Borromean windows of AABB and its parts, in Gaussian wells

Particles move in the three-dimensional continuum at zero total momentum, with H = Σkᵢpᵢ² + gΣxᵢⱼ v(rᵢⱼ), p = −i∇ and v(r) = −exp(−r²). Here k = ħ²/2m is 1/2 for A and 1 for B, and x is 0 for AA, 1 for AB and 1.1 for BB. Like particles are bosons. For AAB, ABB and AABB, numbered as written, bound the critical g above which H has negative spectrum. Which can be bound while none of their parts is?

Bounds are rounded outwards (lower ones down, upper ones up), which can only narrow a proved window. The table's ratios come from the printed bounds, and are also rounded outwards.

Counting nodes at zero energy shows that p² + gv first binds at g₀ ∈ [2.684, 2.6841]. So a pair binds at g₀(kᵢ + kⱼ)/x, which is in [4.026, 4.027] for AB and [4.880, 4.881] for BB.
If the kinetic energy T is at least Σaᵢⱼpᵢⱼ², with each pᵢⱼ conjugate to rᵢⱼ, then H ≥ 0 for g ≤ g₀ min(a/x). The naive shares (kᵢ + kⱼ)/(number of bodies − 1) drop each pair's overall motion, and Hall and Post's (kᵢ + kⱼ)(mᵢ + mⱼ)/Σm do not. Better still, take a simplex with squared edges Dᵢⱼ, put (Dⱼₗ − Dᵢₗ)/2Dᵢⱼ of each spectator's pₗ into pᵢⱼ, match T whenever pᵢ = −pⱼ and the rest vanish, and tune D until a is nearly proportional to x. Shares and their equations are exact rationals, used unrounded, and decimals of a/x are rounded down. In the other direction, a trial state has negative energy above g = ⟨T⟩/⟨−Σxv⟩.

AAB. For AB, the naive a/x = 3/4 gives 2.013, and Hall and Post's 9/10 gives 2.415. Edges D₁₂ = 21 and D₁₃ = 17 give p₁₂ = (p₁ − p₂)/2 and p₁₃ = (p₁ − p₃)/2 − (2/17)p₂. Matching needs
a₁₂ + 0.7630 a₁₃ ≈ 1
(1/4) a₁₂ + 1.1462 a₁₃ ≈ 1.5
so T ≈ 0.001811 p₁₂² + 1.308 (p₁₃² + p₂₃²). Now a/x ≥ 1.308, and nothing binds up to 3.510. A Gaussian with ⟨r²⟩ ≈ (3.71, 3.00) has ⟨T⟩ ≤ 1.964 and ⟨Σxv⟩ ≤ −0.3849, so its energy is negative from g = 5.103.

ABB. For AB and BB, the naive a/x = (3/4, 10/11) gives 2.013, and Hall and Post's (9/8, 10/11) gives 2.440. Edges D₁₂ = 24 and D₂₃ = 30 give p₁₂ = (p₁ − p₂)/2 + (1/8)p₃ and p₂₃ = (p₂ − p₃)/2. Matching needs
(73/64) a₁₂ + (1/4) a₂₃ = 3/2
(25/32) a₁₂ + a₂₃ = 2
so T = (128/121) (p₁₂² + p₁₃²) + (142/121) p₂₃². Now a/x ≥ (1.057, 1.066), and nothing binds up to 2.836. A Gaussian with ⟨r²⟩ ≈ (2.82, 3.46) has ⟨T⟩ ≤ 2.452 and ⟨Σxv⟩ ≤ −0.5920, so its energy is negative from g = 4.142.

AABB. For AB and BB, the naive a/x = (1/2, 20/33) gives 1.342, and Hall and Post's (3/4, 20/33) gives 1.626. Edges D₁₂ = 49, D₁₃ = 46 and D₃₄ = 50 give p₁₂ = (p₁ − p₂)/2, p₁₃ = (p₁ − p₃)/2 − (3/92)p₂ + (1/23)p₄ and p₃₄ = (p₃ − p₄)/2. Matching needs
a₁₂ + 1.1347 a₁₃ ≈ 1
(1/4) a₁₂ + 1.4327 a₁₃ + (1/4) a₃₄ ≈ 1.5
1.1815 a₁₃ + a₃₄ ≈ 2
so T ≈ 0.003045 p₁₂² + 0.8786 (p₁₃² + p₁₄² + p₂₃² + p₂₄²) + 0.9619 p₃₄². Now a/x ≥ (0.8786, 0.8744), and nothing binds up to 2.346. A Gaussian with ⟨r²⟩ ≈ (3.16, 2.96, 3.18) has ⟨T⟩ ≤ 3.358 and ⟨Σxv⟩ ≤ −0.9807, so its energy is negative from g = 3.425.

Sums of correlated Gaussians (their number and time in brackets) give upper bounds. The last column is the critical g relative to the g at which one of the cluster's pairs first binds, so it is at most 1.
cluster | critical g ≥ | ≤, small basis | ≤, large basis | ratio
AAB | 3.510 | 3.916 (8, 0.2 s) | 3.896 (32, 1.4 s) | [0.871, 0.968]
ABB | 2.836 | 3.400 (8, 0.2 s) | 3.385 (32, 1.5 s) | [0.704, 0.841]
AABB | 2.346 | 2.943 (10, 0.4 s) | 2.937 (48, 6.4 s) | [0.582, 0.730]
AAB is bound with no bound part for 3.896 < g ≤ 4.026. ABB is bound with no bound part for 3.385 < g ≤ 4.026. AABB has negative spectrum before any pair does, but ABB is only excluded up to 2.836, so which of them binds first is undecided.